³³Si in Elliott's model with Majorana exchange and pairing: Casimir bounds

³³Si is modelled as six protons and eleven neutrons in the sd shell, a finite basis of six oscillator orbitals, outside ¹⁶O. In MeV,
H = −0.02 Q·Q − M − 0.4 P,
where Q = Σ √(16π/5) r²Y₂ is Elliott's quadrupole operator within the shell (oscillator length 1), M sums the exchange of positions over all pairs, and P is isovector pairing, which has the eigenvalue 6 on one fully coherent L = S = 0 pair. Bound the ground-state energy E.

After allowing for any numerical error, bounds are rounded outwards (lower ones down, upper ones up). Gaps come from the printed numbers.

E is at least the sum of the terms' separate minima, which group theory bounds. Q·Q = 4C − 3L(L + 1) ≤ 4C, with the SU(3) Casimir C = λ² + μ² + λμ + 3λ + 3μ. The orbital symmetry is a Young diagram of 17 boxes, with at most four columns (for the four spin–isospin states), the first two holding at least 11. Its greatest C comes from giving its rows to orbitals (n_z, n_x, n_y) in an extreme order, with λ = Σ(n_z − n_x) and μ = Σ(n_x − n_y). For [4 4 4 2 2 1],
4·(2,0,0) + 4·(1,1,0) + 4·(0,2,0) + 2·(1,0,1) + 2·(0,1,1) + (0,0,2) = (14, 14, 6), so (λ, μ) = (0, 8) and C = 88.
Another order gives 4·(2,0,0) + 4·(1,1,0) + 4·(1,0,1) + 2·(0,2,0) + 2·(0,1,1) + (0,0,2) = (16, 10, 8), so (λ, μ) = (6, 2) and C = 76.
M is fixed by the diagram, as pairs in a row minus pairs in a column: 20 − 31 = −11.
The six diagrams are:
diagram | quanta | (λ, μ) | C | M | −0.08 C − M
[4 4 4 2 2 1] | (14, 14, 6) | (0, 8) | 88 | −11 | 3.96
[4 4 3 3 2 1] | 4·(2,0,0) + 4·(1,1,0) + 3·(1,0,1) + 3·(0,2,0) + 2·(0,1,1) + (0,0,2) = (15, 12, 7) | (3, 5) | 73 | −13 | 7.16
[4 4 3 2 2 2] | 4·(2,0,0) + 4·(1,1,0) + 3·(1,0,1) + 2·(0,2,0) + 2·(0,1,1) + 2·(0,0,2) = (15, 10, 9) | (5, 1) | 49 | −16 | 12.08
[4 3 3 3 3 1] | 4·(2,0,0) + 3·(1,1,0) + 3·(1,0,1) + 3·(0,2,0) + 3·(0,1,1) + (0,0,2) = (14, 12, 8) | (2, 4) | 46 | −17 | 13.32
[4 3 3 3 2 2] | 4·(2,0,0) + 3·(1,1,0) + 3·(1,0,1) + 3·(0,2,0) + 2·(0,1,1) + 2·(0,0,2) = (14, 11, 9) | (3, 2) | 34 | −19 | 16.28
[3 3 3 3 3 2] | 3·(2,0,0) + 3·(1,1,0) + 3·(1,0,1) + 3·(0,2,0) + 3·(0,1,1) + 2·(0,0,2) = (12, 12, 10) | (0, 2) | 10 | −24 | 23.2

The SO(5) quasi-spin Casimir gives P = (17 − v)(13 − v)/8 + [t(t + 1) − T(T + 1)]/2, when v nucleons of isospin t are unpaired. For T ≥ 5/2, its greatest values are 20 at (v, t, T) = (1, 1/2, 5/2), 33/2 at (1, 1/2, 7/2), 15 at (3, 3/2, 5/2), 27/2 at (3, 1/2, 5/2) and 12 at (5, 5/2, 5/2). Together, E ≥ 3.96 − 0.4·20 = −4.04 MeV.

The density-matrix conditions DQG (⟨O†O⟩ ≥ 0 for O quadratic in the nucleon operators) and T1, T2 (⟨O†O + OO†⟩ ≥ 0 for cubic O), averaged over isospin with ⟨T²⟩ ≥ 35/4, treat the terms together. The caps Q·Q ≤ 352, M ≤ −11 and P ≤ 20 can be added to them. Gaps to the best upper bound are shares of the quadrupole energy's cap, 7.04 MeV, and the relaxations' means are uncertified.
method | bound | gap | ⟨Q·Q⟩ | ⟨M⟩ | ⟨P⟩ | time
separate minima | ≥ −4.04 | 24% | – | – | – | –
DQG | ≥ −10.43 | 114% | 468.85 | −8.25 | 23.24 | 70 ms
DQG, caps | ≥ −4.04 | 24% | 352.00 | −11.00 | 20.00 | 70 ms
DQG, T1, T2 | ≥ −7.02 | 66% | 395.97 | −8.89 | 19.96 | 0.8 s
DQG, T1, T2, caps | ≥ −4.04 | 24% | 352.00 | −11.00 | 20.00 | 0.7 s
Hartree–Fock | ≤ 0.51 | – | 305.21 | −11.01 | 11.00 | 0.1 s
diagonalization | ≤ −2.38 | – | 309.45 | −11.03 | 18.08 | 0.2 s

The DQG optimum exceeds Q·Q's cap by 116.85, M's cap by 2.75 and P's cap by 3.24. Adding one cap alone raises its bound to −8.10 for Q·Q, −6.35 for M and −9.49 for P. With T1 and T2, the optimum exceeds Q·Q's cap by 43.97 and M's cap by 2.11. Bounding only the mean of T² admits states of lower isospin, for which these caps needn't hold. In the best trial state, the terms fall short of their caps by 0.02·(352 − 309.45) ≈ 0.85 MeV (Q·Q), 1·(−11 − (−11.03)) ≈ 0.03 MeV (M) and 0.4·(20 − 18.08) ≈ 0.77 MeV (P). In all, −4.04 ≤ E ≤ −2.38 MeV. Any other diagram raises the separate minima by at least 3.2, and E is at most 1.66 above them, so the ground state has weight at least 1 − 1.66/3.2 ≥ 0.48 in [4 4 4 2 2 1].